Random isotopes in a harmonic Union Jack lattice: the zero-point energy

Atoms of mass 1 on the infinite Union Jack lattice (a square lattice of A sites, with a B site in every square joined to its corners) have one displacement x each. An A site (1/2 of all) has 4 square bonds and 4 diagonal bonds, and a B site has 4 diagonal bonds. A bond costs ½K(x_i − x_j)², with K = 1 (square) and 1 (diagonal). Independently, with probability 2/3, each A atom has its mass multiplied by 3.
Bound the quantum ground-state energy per atom, e, with ħ = 1.

Bounds and ranges, including those in percent, are rounded outwards (lower ends down, upper ends up). Gaps and other percentages come from the printed bounds.

Let ξ = 1 or 1/3 be the factor on an A atom's inverse mass, so that ξ_k = ⟨ξᵏ⟩ = 5/9, 11/27, 29/81, 83/243. With D the force-constant matrix in mass-weighted coordinates, e = ½ tr √D per atom. This is 1.170992 to 1.171017 if every ξ = 1, and 0.882312 to 0.882330 if every ξ = 1/3. It is jointly concave in the ξ's and, as a trace norm, jointly convex in their square roots. By Jensen's inequality, the uniform crystal with ξ = 5/9 gives e ≤ 0.99658, and that with ξ = 0.5158 ≤ ⟨√ξ⟩² gives e ≥ 0.97803. With Φ the force constants, D has the spectrum of D′ = √Φ M⁻¹ √Φ, which is linear in the ξ's. Raising one ξ lowers D′^(−1/2), and with it the slope of e in any other, so e is also concave in the probability. Two pure domains thus give e ≥ 1/3 × 1.170992 + 2/3 × 0.882312 ≥ 0.97853.

At most μ₀ = 1 mode per atom can have ω > 0. The moments μ_k = tr Dᵏ per atom are sums over closed walks on the atoms. Staying has the weight 8/m on A and 4/m on B, and stepping along a bond −K/m. Using one A atom j times brings a factor ξ_j:
μ₁ = 2 + 4ξ₁ = 38/9
μ₂ = 8 + 4ξ₁ + 32ξ₂ + 2ξ₁² = 1934/81
μ₃ = 32 + 24ξ₁ + 48ξ₂ − 12ξ₁² + 256ξ₃ + 48ξ₁ξ₂ = 4420/27
μ₄ = 128 + 128ξ₁ + 272ξ₂ − 44ξ₁² + 512ξ₃ − 224ξ₁ξ₂ + 16ξ₁³ + 2048ξ₄ + 512ξ₁ξ₃ + 258ξ₂² + 12ξ₁²ξ₂ + 4ξ₁⁴ = 8383462/6561

Now 2e sums ω over the modes, and μ_k sums ω²ᵏ. By Hölder's inequality, e ≤ ½√(μ₀μ₁) ≤ 1.0275 and e ≥ ½√(μ₁³/μ₂) ≥ 0.8877. Polynomials that are nonnegative for ω ≥ 0 and have no odd power beyond ω, summed over the modes, do better:
(ω − 1.5)²(ω − 3)²(ω² + 9ω + 24.75) = ω⁶ − 27ω⁴ + 379.6875ω² − 820.125ω + 501.1875 ≥ 0, so 1640.25e ≤ 501.1875μ₀ + 379.6875μ₁ − 27μ₂ + μ₃, or e ≤ 0.9897.
ω(ω − 2)²(ω − 3)²(31ω³ + 310ω² + 1111ω + 1500) = 31ω⁸ − 842ω⁶ + 8623ω⁴ − 50004ω² + 54000ω ≥ 0, so 108000e ≥ 50004μ₁ − 8623μ₂ + 842μ₃ − 31μ₄, or e ≥ 0.9580.

Such polynomials with n double roots need the moments up to μ_2n, and the best roots are Gauss nodes. The moments are exact, from an expansion in the fluctuations of ξ with the listed number of terms.
n | μ_2n/μ_(2n−1) | terms | e ≥ | e ≤ | gap/upper bound | seconds from n − 1 to n
2 | 7.81 | 407 | 0.9594 | 0.9887 | 3.0% | 0.004
3 | 8.83 | 2321 | 0.9706 | 0.9817 | 1.1% | 0.01
4 | 9.21 | 11946 | 0.9748 | 0.9804 | 0.57% | 0.04
5 | 9.39 | 58020 | 0.97669 | 0.97960 | 0.30% | 0.3
6 | 9.52 | 276390 | 0.97743 | 0.97936 | 0.20% | 1
7 | 9.63 | 1285546 | 0.97798 | 0.97918 | 0.12% | 4
The moments haven't caught up with the lower bound from uniform crystals, and 0.97853 ≤ e ≤ 0.97918.

The random mixture lies at most 0.066% above two pure domains. At other probabilities, with n = 6 or the domains for the lower bound:
probability | μ₁ | μ₂ | e ≥ | e ≤ | excess over domains
0.1 | 86/15 | 9592/225 | 1.14212 (domains) | 1.14263 | at most 0.045%
0.25 | 16/3 | 677/18 | 1.09882 (domains) | 1.09952 | at most 0.064%
0.5 | 14/3 | 88/3 | 1.02665 (domains) | 1.02751 | at most 0.084%
0.75 | 4 | 127/6 | 0.95448 (domains) | 0.95523 | at most 0.079%
0.9 | 3.6 | 16.32 | 0.91118 (domains) | 0.91175 | at most 0.063%